Grand potential of free fermions on a three-dimensional net with coordination 5, 6 and 7 at T = 1

The infinite net has sites A, B, C and D in each cell (r₁,r₂,r₃). The bonds are A–A(0,1,0), A–B, A–D, A–D(0,−1,−1), B–B(0,1,0), B–B(0,0,1), B–C, C–C(0,1,0), C–C(0,0,1), C–D(−1,0,0), D–D(0,1,0), D–D(0,0,1) and their translates, where a bare letter means cell 0. Spinless fermions hop with the one-particle matrix h, whose elements are −1 on every bond, with site energies −1 on A, B, D and 1 on C measured from the chemical potential. With Boltzmann's constant 1, bound W = −1/4 − T ln 2 − Ω, where Ω is the grand potential per site.

Bounds are rounded outwards (lower ones down, upper ones up), and the gaps between them come from the printed numbers.

Over h's eigenvalues ε, Ω = ⟨ε⟩/2 − T⟨ln 2cosh(ε/2T)⟩. So W is the mean of g(x) = ln cosh((1/2)√x) over the spectrum of x = h². As a sum of T ln(1 + x/ν²) over Matsubara frequencies ν, g has derivatives of alternating sign. The absolute entries of h map the site weights (2, 2, 2, 3) to (14, 14, 15, 21), at most 15/2 times as much, so x ≤ 225/4.

Summing the squares in a row of hᵏ gives the diagonal of h²ᵏ.
At A, h²: 6×1² = 6; h⁴: 6² + 2×3² + 9×2² + 11×1² = 101; h⁶: 2×19² + 3×16² + 15² + 2×9² + 8×6² + 2×5² + 6×4² + 20×3² + 4×2² + 14×1² = 2521.
At B, h²: 7×1² = 7; h⁴: 7² + 15×2² + 9×1² = 118; h⁶: 2×18² + 3×17² + 16² + 15² + 10×6² + 2×5² + 2×4² + 30×3² + 2×2² + 11×1² = 2727.
At C, h²: 7×1² = 7; h⁴: 7² + 16×2² + 7×1² = 120; h⁶: 4×18² + 17² + 16² + 15² + 2×7² + 10×6² + 2×5² + 24×3² + 4×2² + 11×1² = 2817.
At D, h²: 8×1² = 8; h⁴: 8² + 4×3² + 14×2² + 9×1² = 165; h⁶: 2×23² + 2×22² + 20² + 2×19² + 17² + 4×9² + 2×7² + 10×6² + 4×5² + 4×4² + 24×3² + 2×2² + 10×1² = 4617.

For k = 0, 1, …, the moments mₖ = ⟨xᵏ⟩ begin 1, 7, 126, 6341/2, 93806, 6109869/2, 212118333/2, 7708752345/2. The means of (225/4 − x)xᵏ begin 197/4, 1071/4, 3917, 676277/8, 2221653, 526247193/8.

A Gauss, Radau or Lobatto rule replaces the spectrum by a few weighted nodes with the same moments up to order K, fixing none, one or both ends of x's range as nodes. The others are the roots of a polynomial that is orthogonal under the weight which vanishes at those ends. The rule integrates a Hermite interpolant of g, whose remainder has one sign, so rules with a node at 0 give lower bounds and the others upper bounds.
K = 1: Lobatto gives (197/225) g(0) + (28/225) g(225/4), so W ≥ 0.380.
   Gauss gives g(7), so W ≤ 0.699.
K = 2: Radau gives (11/18) g(0) + (7/18) g(18), so W ≥ 0.560.
   Radau gives 0.9692 g(1071/197) + 0.03077 g(225/4) ≈ 0.5480 + 0.0941, so W ≤ 0.643.
K = 3: Lobatto gives 0.5502 g(0) + 0.439740 g(14.6293) + 0.01008 g(225/4) ≈ 0 + 0.5457 + 0.0308, so W ≥ 0.576.
   Gauss, from the roots of 154x² − 4577x + 12635, gives 0.8336 g(3.080) + 0.1664 g(26.64) ≈ 0.287 + 0.315, so W ≤ 0.602.
K = 4: Radau, from the roots of 25270x² − 1028636x + 7069943, gives 0.4319 g(0) + 0.48078 g(8.7570) + 0.0873216 g(31.9488) ≈ 0 + 0.40242 + 0.18656, so W ≥ 0.5889.
   Radau, from the roots of x² − 25.693x + 60.148, gives 0.79117 g(2.6052) + 0.20529 g(23.088) + 0.003540 g(225/4) ≈ 0.23374 + 0.35259 + 0.01082, so W ≤ 0.5972.
K = 5: Lobatto, from the roots of x² − 36.17x + 213.4, gives 0.3951 g(0) + 0.4890 g(7.424) + 0.11444 g(28.746) + 0.001417 g(225/4) ≈ 0 + 0.3583 + 0.2280 + 0.0043, so W ≥ 0.5906.
   Gauss, from the roots of 6107022x³ − 324676474x² + 3969909062x − 6242440961, gives 0.69385 g(1.8396) + 0.258202 g(15.5174) + 0.04795 g(35.81) ≈ 0.14864 + 0.33456 + 0.11035, so W ≤ 0.5936.

Gaps are relative to the last row's midpoint, W ≈ 0.592, and some odd K are skipped.
K | W ≥ | W ≤ | gap/W
6 | 0.5920 | 0.5931 | 0.19%
7 | 0.59221 | 0.59260 | 0.066%
8 | 0.59239 | 0.59253 | 0.024%
10 | 0.592441 | 0.592460 | 0.0032%
12 | 0.5924476 | 0.5924504 | 0.00047%
14 | 0.59244865 | 0.59244904 | 6.6×10⁻⁵%
These rules and 14 exact moments took 0.7 s. The high-temperature series begins 7/8 − 21/32 + 6341/5760 − 797351/322560 ≈ −1.152, with growing terms from the second on. Over a range of T, K = 8 gives:
T | W ≥ | W ≤
4 | 0.209441 | 0.209442
2 | 0.378020 | 0.378021
1 | 0.59239 | 0.59253
1/2 | 0.7846 | 0.7896
1/4 | 0.908 | 0.933

Now reverse the hopping's sign on the A–D(0,−1,−1) and B–C bonds.
At A, h²: 6×1² = 6; h⁴: 6² + 9×2² + 13×1² = 85; h⁶: 16² + 15² + 2×14² + 2×13² + 4×6² + 22×3² + 10×2² + 16×1² = 1609.
At B, h²: 7×1² = 7; h⁴: 7² + 15×2² + 9×1² = 118; h⁶: 2×18² + 3×17² + 16² + 15² + 10×6² + 30×3² + 4×2² + 13×1² = 2655.
At C, h²: 7×1² = 7; h⁴: 7² + 16×2² + 7×1² = 120; h⁶: 4×18² + 17² + 16² + 15² + 10×6² + 2×5² + 24×3² + 4×2² + 13×1² = 2721.
At D, h²: 8×1² = 8; h⁴: 8² + 14×2² + 13×1² = 133; h⁶: 20² + 2×19² + 17² + 2×16² + 2×13² + 6×6² + 2×5² + 28×3² + 6×2² + 14×1² = 2817.
The moments become 1, 7, 114, 4901/2, 59814, 3138969/2, …, first differing at m₂. With the same K for both models, it takes K = 4 to prove that this lowers Ω, by W ≥ 0.6000 against the old bound, W ≤ 0.5972.